A particle on a square pyramid with one lead

A particle hops with amplitude −1 along the bonds 1–2, 1–4, 1–5, 2–3, 2–5, 3–4, 3–5, 4–5, and along semi-infinite chains: one at site 3. The graph's sites have energies ε, and the chains' sites 0. Is the bottom of the spectrum, E₀, a bound state below the band edge −2?
  (a) ε = (1, 0, 0, 0, 0)
  (b) ε = (2, 1, 0, 1, 0)
  (c) ε = (0, 0, 0, 0, 0)
  (d) ε = (−1, 0, 0, −1, 0)

Bounds are rounded outwards (lower ones down, upper ones up). Percentages come from the rounded numbers as printed.

(a) No hopping is positive, so for any positive ψ, H minus the ratios Hψ/ψ is a sum of squares. The least ratio is therefore a lower bound, even if ψ is not normalizable. Let ψ change by a factor x with each step out along a chain, where the ratio is then −x − 1/x. With x = 4/11 and ψ = (17, 21, 24, 21, 26), Hψ on the graph is
  17 − 21 − 21 − 26 = −51, −17 − 24 − 26 = −67, −21 − 21 − 26 − 96/11 = −844/11, −17 − 24 − 26 = −67, −17 − 21 − 24 − 21 = −83
The least ratio is −211/66 there and −137/44 outside, so E₀ ≥ −211/66 ≥ −3.1970.

For an upper bound, take x = 1/3 and ψ = (4, 5, 6, 5, 6). A chain at site i has the amplitudes ψᵢx, ψᵢx², …, which add ψᵢ²x²/(1 − x²) to the squared norm and −2ψᵢ²x/(1 − x²) to the energy. Over the chains Σψᵢ² = 36, so ⟨H⟩ = [−2(20 + 20 + 24 + 30 + 30 + 30 + 36 + 30) + 16 − 36·(3/4)]/[138 + 36·(1/8)] = −902/285 ≤ −3.1649. As that is below −2, the particle binds.

Hence −3.1970 ≤ E₀ ≤ −3.1649, a gap of 2.8% of the trial state's binding energy (3.1649 − 2 = 1.1649). Numerically (uncertified) E₀ ≈ −3.1687, so the lower bound has 88% of the slack.

(b) With x = 3/7 and ψ = (14, 19, 29, 19, 29), Hψ is
  28 − 19 − 19 − 29 = −39, 19 − 14 − 29 − 29 = −53, −19 − 19 − 29 − 87/7 = −556/7, 19 − 14 − 29 − 29 = −53, −14 − 19 − 29 − 19 = −81
The least ratio is −81/29 there and −58/21 outside, so E₀ ≥ −81/29 ≥ −2.7932.

For an upper bound, take x = 3/7 and ψ = (3, 4, 6, 4, 6). Over the chains Σψᵢ² = 36, so ⟨H⟩ = [−2(12 + 12 + 18 + 24 + 24 + 24 + 36 + 24) + 18 + 16 + 16 − 36·(21/20)]/[113 + 36·(9/40)] = −3358/1211 ≤ −2.7729. As that is below −2, the particle binds.

Hence −2.7932 ≤ E₀ ≤ −2.7729, a gap of 2.6% of the trial state's binding energy (2.7729 − 2 = 0.7729). Numerically E₀ ≈ −2.7734, so the lower bound has 98% of the slack.

(c) With x = 1/3 and ψ = (12, 12, 13, 12, 15), Hψ is
  −12 − 12 − 15 = −39, −12 − 13 − 15 = −40, −12 − 12 − 15 − 13/3 = −130/3, −12 − 13 − 15 = −40, −12 − 12 − 13 − 12 = −49
The least ratio is −10/3 there and −10/3 outside, so E₀ ≥ −10/3 ≥ −3.3334.

For an upper bound, take x = 1/3 and ψ = (7, 7, 8, 7, 9). Over the chains Σψᵢ² = 64, so ⟨H⟩ = [−2(49 + 49 + 63 + 56 + 63 + 56 + 72 + 63) − 64·(3/4)]/[292 + 64·(1/8)] = −33/10 = −3.3. As that is below −2, the particle binds.

Hence −3.3334 ≤ E₀ ≤ −3.3, a gap of 2.6% of the trial state's binding energy (3.3 − 2 = 1.3). Numerically E₀ ≈ −3.3018, so the lower bound has 95% of the slack.

(d) With x = 1/3 and ψ = (19, 14, 15, 19, 18), Hψ is
  −19 − 14 − 19 − 18 = −70, −19 − 15 − 18 = −52, −14 − 19 − 18 − 5 = −56, −19 − 19 − 15 − 18 = −71, −19 − 14 − 15 − 19 = −67
The least ratio is −71/19 there and −10/3 outside, so E₀ ≥ −71/19 ≥ −3.7369.

For an upper bound, take x = 2/7 and ψ = (4, 3, 3, 4, 4). Over the chains Σψᵢ² = 9, so ⟨H⟩ = [−2(12 + 16 + 16 + 9 + 12 + 12 + 12 + 16) − 16 − 16 − 9·(28/45)]/[66 + 9·(4/45)] = −619/167 ≤ −3.7065. As that is below −2, the particle binds.

Hence −3.7369 ≤ E₀ ≤ −3.7065, a gap of 1.8% of the trial state's binding energy (3.7065 − 2 = 1.7065). Numerically E₀ ≈ −3.7110, so the lower bound has 85% of the slack.